Replacing the long-range repulsion in the anion of 6-vinylfulvene by a short-range lower bound

The neutral parent is C₈H₈, with the SMILES C=CC=C1C=CC=C1. Its eight carbons, numbered in that order, have one π orbital each, and the eight bonds are 1–2–…–8 and 4–8. The Hamiltonian is H = −Σ tᵢⱼhᵢⱼ + U Σ nᵢ↑nᵢ↓ + Σ Vᵢⱼ(nᵢ − 1)(nⱼ − 1), where hᵢⱼ = Σσ (c†ᵢσ cⱼσ + h.c.) hops along a bond. The hopping tᵢⱼ is 2.2 eV on 2–3, 4–5, 4–8 and 6–7, and 2.6 eV on the other bonds, with U = 11.26 eV. The geometry is idealized as flat, with bonds of 1.4 Å, regular rings, radial bonds from the rings and 120° angles in the chains; 1–2–3–4 and 2–3–4–8 are trans. The last sum has each pair of atoms once. At r Å apart, Vᵢⱼ is Ohno's form U/√(1 + (Ur/14.4)²) rounded to 0.01 eV, which at the shortest distances gives 7.59 eV at 1.40 Å, 5.54 eV at 2.265 Å and 5.25 eV at 2.425 Å.

E₀ is the lowest energy of this finite Pariser–Parr–Pople model with nine π electrons. How much of the repulsion can a short-range model keep, while staying below it as an operator?

Bounds are rounded outwards (lower ones down, upper ones up), and the uniform repulsion W is rounded down. Errors come from the printed numbers.

Up to one-body terms the repulsion is ½Σᵢⱼ Vᵢⱼnᵢnⱼ, with Vᵢᵢ = U. Its rows are:
atom 1: 11.26, 7.59, 5.25, 3.67, 3.19, 2.47, 2.36, 2.83
atom 2: 7.59, 11.26, 7.59, 5.25, 4.51, 3.22, 2.98, 3.64
atom 3: 5.25, 7.59, 11.26, 7.59, 5.14, 3.75, 3.75, 5.14
atom 4: 3.67, 5.25, 7.59, 11.26, 7.59, 5.54, 5.54, 7.59
atom 5: 3.19, 4.51, 5.14, 7.59, 11.26, 7.59, 5.54, 5.54
atom 6: 2.47, 3.22, 3.75, 5.54, 7.59, 11.26, 7.59, 5.54
atom 7: 2.36, 2.98, 3.75, 5.54, 5.54, 7.59, 11.26, 7.59
atom 8: 2.83, 3.64, 5.14, 7.59, 5.54, 5.54, 7.59, 11.26

Put xᵢ = nᵢ − ρᵢ, with ρ = (1.21, 0.99, 1.13, 1.1, 1.13, 1.16, 1.15, 1.13) rounded from the density of H's numerical ground state, so that Σxᵢ = 0; all eigenvalues below are on such neutral vectors. If V − W is positive semidefinite on them, dropping ½x·(V − W)x can only lower the energy. This is Onsager's argument, and it leaves the repulsion W and a one-body potential. The simpler model's ground state, tried in the full H, also gives an upper bound. A uniform on-site W can be as large as V's least eigenvalue, 1.998 eV, whose charge pattern is (0.05, −0.26, 0.42, −0.68, 0.41, −0.17, −0.06, 0.29). With W = 1.99 eV, the dropped term's mean in H's numerical ground state is spread over V's eigenvectors as follows.

eigenvalue v | ⟨x²⟩ along it | ½(v − 1.99)⟨x²⟩
1.998 | 0.7445 | 0.003
2.386 | 0.7330 | 0.145
2.889 | 0.6200 | 0.279
4.326 | 0.4753 | 0.555
6.966 | 0.2388 | 0.594
7.939 | 0.2664 | 0.792
15.924 | 0.0919 | 0.640

A small semidefinite program then chooses, for each of two ranges, a W that is positive semidefinite on neutral vectors and makes that mean nearly least, and V − W ⪰ 0 is checked exactly after rounding. The table has each entry where some W isn't 0.

atom or pair | V | W on-site | W up to one bond
1 | 11.26 | 5.95 | 7.61
2 | 11.26 | 0.79 | 4.40
3 | 11.26 | 3.39 | 2.84
4 | 11.26 | 0.96 | 4.33
5 | 11.26 | 2.93 | 5.38
6 | 11.26 | 1.69 | 5.26
7 | 11.26 | 2.45 | 5.27
8 | 11.26 | 2.77 | 4.97
1–2 | 7.59 | 0 | 2.71
2–3 | 7.59 | 0 | 0.44
3–4 | 7.59 | 0 | 1.15
4–5 | 7.59 | 0 | 1.44
4–8 | 7.59 | 0 | 1.43
5–6 | 7.59 | 0 | 1.95
6–7 | 7.59 | 0 | 1.64
7–8 | 7.59 | 0 | 1.86

Each interacting model's energy is certified by Cholesky factorization in every spin sector, in about 5.4 s. The best determinant found gives −7.617 eV, which is 0.807 eV above the last row's upper bound. Errors are measured from that bound, as shares of this correlation energy.

W | largest eigenvalue of V − W | dropped term's mean in H's state | Σ⟨nᵢ↑nᵢ↓⟩ in the simpler model | E₀ ≥ | E₀ ≤ | lower bound's error
none (Hartree) | 15.92 | 6.163 | 2.50 | −15.461 | −7.301 | 872%
uniform on-site | 13.93 | 3.008 | 2.30 | −11.825 | −7.876 | 421%
on-site | 13.19 | 2.234 | 2.24 | −10.980 | −7.959 | 317%
up to one bond | 8.20 | 0.874 | 2.19 | −9.365 | −8.343 | 117%
all of V | 0.00 | 0.000 | 2.16 | −8.425 | −8.424 | –

Cutting V off in the fluctuations x, while keeping the one-body potential, isn't safe. Taking U alone or U and the bonds' Vᵢⱼ as W leaves least eigenvalues of −9.26 and −10.29 eV in V − W, and gives energies of about 0.307 and −10.437 eV, the first of which is above E₀.